A strict-correlation bound on the ground state of two electrons hopping on 5 sites of a face-centred cubic lattice

A finite lattice model has two spin-polarized electrons, at most one per site. With coordinates in units of 1/√2, the sites are A (0,0,0), B (1,1,0), C (2,2,0), D (1,0,1), E (0,1,1). The Coulomb pair energy 36/r is rounded to w = 36, 21, 18 at squared distances r² = 1, 3, 4. A trap 7r² around B gives the rounded site energies v = A 7, B 0, C 7, D 7, E 7. With n_i counting the particles on site i, the Hamiltonian is Ĥ = T + Σ v_i n_i + W, where W is the total repulsion and T hops with amplitude −t = −5 along the bonds AB, AD, AE, BC, BD, BE, DE. E₀ is its lowest eigenvalue.

Bounds are rounded outwards (lower ones down, upper ones up), and probabilities are rounded down. Gaps come from the printed numbers.

The pair energies are
   B  C  D  E
A 36 18 36 36
B    36 36 36
C       21 21
D          36

Upper bounds. Without hopping, the best configuration (list of occupied sites) is AC, with repulsion 18 and site energy 14, so E₀ ≤ 32. A trial vector from diagonalizing 10 states gives E₀ ≤ 18.9830, with ⟨n⟩ = A 0.36, B 0.20, C 0.90, D 0.27, E 0.27. Gaps are relative to the 13.0170 that hopping gains.

Lower bounds. For any potential u, Ĥ = (T + Σ (v_i + u_i) n_i) + (W − Σ u_i n_i). The first part describes free fermions, and is at least the sum of its lowest filled levels, which are rounded down here. The second is classical, and is at least its minimum over the 10 configurations.
1. Take u = 0. The filled levels sum to −10.8958 + 3.6835 = −7.2123. The classical minimum is 18, at AC. So E₀ ≥ 10.7877 (gap 63%).
2. Take u = −v, which leaves bare hopping. The filled levels sum to −15.4307 − 2.1401 = −17.5708. The classical minimum is 18 + 14 = 32, at AC. So E₀ ≥ 14.4292 (gap 35%).
3. Take the mean field of the trial occupations, Σ_{j≠i} w_ij ⟨n_j⟩, rounded and shifted: u = (18, 40, 0, 24, 24). The filled levels sum to 6.1050 + 15.7421 = 21.8471. The classical minimum is 36 − 64 = −28, at BD (tied with BE). So E₀ ≥ −6.1529 (gap 193%).
4. Maximize over u, which is Kohn–Sham theory with the strictly correlated functional, and round: u = (0, 18, 3, 3, 3). The filled levels sum to −4.6871 + 8.5285 = 3.8414. The classical minimum is 18 − 3 = 15, at AC (tied with BC, BD, BE, CD and CE). So E₀ ≥ 18.8414 (gap 1.1%).

Before u is rounded, mixtures of the free ground states and of the classical minima share one density, A 0.38, B 0.22, C 0.88, D 0.26, E 0.26 (uncertified). The determinant of the filled levels is itself a trial state, with energy at most 19.1. The gap of 0.1416 has two sources: the trial vector lies 0.0282 above step 4's sum of levels and 0.1134 above its classical minimum. Seven of the vector's likeliest configurations are
configuration | repulsion W | Σu | W − Σu above its minimum | probability
AC | 18 | 3 | 0 | 0.325
CD | 21 | 6 | 0 | 0.235
CE | 21 | 6 | 0 | 0.235
BC | 36 | 21 | 0 | 0.102
AB | 36 | 18 | 3 | 0.037
BD | 36 | 21 | 0 | 0.031
BE | 36 | 21 | 0 | 0.031

Changing the hopping, with u optimized anew and each gap relative to that hopping's gain:
t | E₀ ≥, with u = 0 | E₀ ≥, best u | E₀ ≤ | gap
1 | 22.8 | 30.921 | 30.973 | 5.1%
2 | 20.2 | 28.380 | 28.475 | 2.7%
5 | 10.7 | 18.8414 | 18.9830 | 1.1%
8 | 0.5 | 8.628 | 8.803 | 0.75%
20 | −41.4 | −33.171 | −32.950 | 0.34%
80 | −252.1 | −243.820 | −243.570 | 0.091%